Proving the ground-state spin of the complete graph on 6 sites as a hopping varies

The six sites have one orbital each, and the 15 bonds are 1–2–3–4–5–6, 1–3, 1–4, 1–5, 1–6, 2–4, 2–5, 2–6, 3–5, 3–6 and 4–6. The Hamiltonian is H = −t Σ hᵢⱼ + Σ εᵢnᵢ + U Σ nᵢ↑nᵢ↓, where hᵢⱼ = Σσ (c†ᵢσ cⱼσ + h.c.) hops along a bond. Here t = −1 and U = 6, so energies are in units of |t|. The site energy εᵢ is 3 on sites 2, 3, 4, 5 and 6, and 0 elsewhere.

Let H(λ) be this Hamiltonian with the hopping on 2–3, 2–4, 2–5, 2–6, 3–4, 3–5 and 3–6 multiplied by λ. E(S) is the finite model's lowest energy with four electrons and total spin S. Which spin is lowest at each point of 0.2 ≤ λ ≤ 2.4?

Lower bounds are rounded down, intervals where the spin is proved are rounded inwards, and those that contain a crossing outwards. Percentages come from the printed intervals.

Values on a grid prove nothing in between, but each E is a minimum of functions linear in λ, and so is concave. It therefore lies above the chord through any two lower bounds, between their points, and below the straight line ⟨H(λ)⟩ of any one trial state, whose slope is that state's hopping energy on the scaled bonds per unit λ. The lower bounds below come from verified Cholesky factorizations (the numbers of multiplets are 105 for S = 1 and 15 for S = 2; 0.2 s in all), and the lines from the lowest state at each point, rounded upwards.

λ | E(1) ≥ | line above E(1) | E(2) ≥ | line above E(2) | other spins ≥
0.2 | 5.2359 | 4.8471 + 1.9442λ | 5.8948 | 6.0081 − 0.5662λ | 5.7856
0.5 | 5.7419 | 5.0592 + 1.3657λ | 5.7095 | 6.0417 − 0.6642λ | 5.8635
0.6 | 5.6940 | 6.1435 − 0.7488λ | 5.6417 | 6.0565 − 0.6912λ | 5.7870
0.8 | 5.5401 | 6.1719 − 0.7895λ | 5.4986 | 6.0896 − 0.7387λ | 5.6296
1 | 5.3785 | 7.6358 − 2.2572λ | 5.3466 | 6.6777 − 1.3309λ | 5.4670
1.5 | 4.0498 | 8.3376 − 2.8585λ | 4.0131 | 8.1156 − 2.7349λ | 4.1156
1.7 | 3.4644 | 8.552 − 2.9926λ | 3.4622 | 8.1757 − 2.7725λ | 3.5212
1.8 | 3.1620 | 8.658 − 3.0532λ | 3.1842 | 8.2033 − 2.7883λ | 3.2149
2 | 2.4640 | 11.2391 − 4.3875λ | 2.6237 | 8.2542 − 2.8151λ | 2.5859
2.4 | 0.6688 | 11.6412 − 4.5718λ | 1.4892 | 8.3417 − 2.8551λ | 0.8498

The lines above E(1) from λ = 2 and 2.4 meet at λ ≈ 2.18177, at a height of 1.6666. The nearest rival chord, under the other spins, is at 1.7970 there and clears both ends too, so S = 1 on that whole interval. Between λ = 0.2 and 0.5, the chord under E(2) minus the line 4.8471 + 1.9442λ above E(1) goes from 0.65886 to −0.1097, which gives S = 1 from 0.2 up to 0.457. Between λ = 1.5 and 1, the chord under E(1) minus the line 8.1156 − 2.7349λ above E(2) goes from 0.03655 to −0.0022, which gives S = 2 from 1.5 down to 1.0284. The points were chosen one at a time, each near the middle of a long stretch that was still open. Using every interval's chords and the lines from its two ends, they decide this much:

point added | proved | share of the range left open
0.2 and 2.4 | S = 1 on (0.2, 0.33) and (2.33, 2.4) | 91%
1 | S = 1 on (0.2, 0.43) and (2.26, 2.4); S = 2 on (0.98, 1.01) | 82%
1.5 | S = 1 on (0.2, 0.43) and (2.21, 2.4); S = 2 on (0.98, 1.02) and (1.03, 1.53) | 56%
2 | S = 1 on (0.2, 0.43) and (1.91, 2.4); S = 2 on (0.98, 1.02) and (1.03, 1.58) | 40%
0.8 | S = 1 on (0.2, 0.44) and (1.91, 2.4); S = 2 on (0.77, 1.02) and (1.03, 1.58) | 30%
1.8 | S = 1 on (0.2, 0.44) and (1.73, 2.4); S = 2 on (0.77, 1.02) and (1.03, 1.66) | 19%
0.6 | S = 1 on (0.2, 0.45) and (1.73, 2.4); S = 2 on (0.58, 1.02) and (1.03, 1.66) | 9.5%
0.5 | S = 1 on (0.2, 0.483) and (1.725, 2.4); S = 2 on (0.487, 1.023) and (1.029, 1.669) | 3.0%
1.7 | S = 1 on (0.2, 0.4835) and (1.7112, 2.4); S = 2 on (0.4863, 1.0238) and (1.0284, 1.7077) | 0.50%

The triplet and the quintet cross somewhere in 0.4835 ≤ λ ≤ 0.4863. At λ = 0.5 their lines' slopes are 1.3657 and −0.6642, so raising λ favours the quintet. The quintet and the triplet cross somewhere in 1.7077 ≤ λ ≤ 1.7112. At λ = 1.7 their lines' slopes are −2.7725 and −2.9926, so raising λ favours the triplet.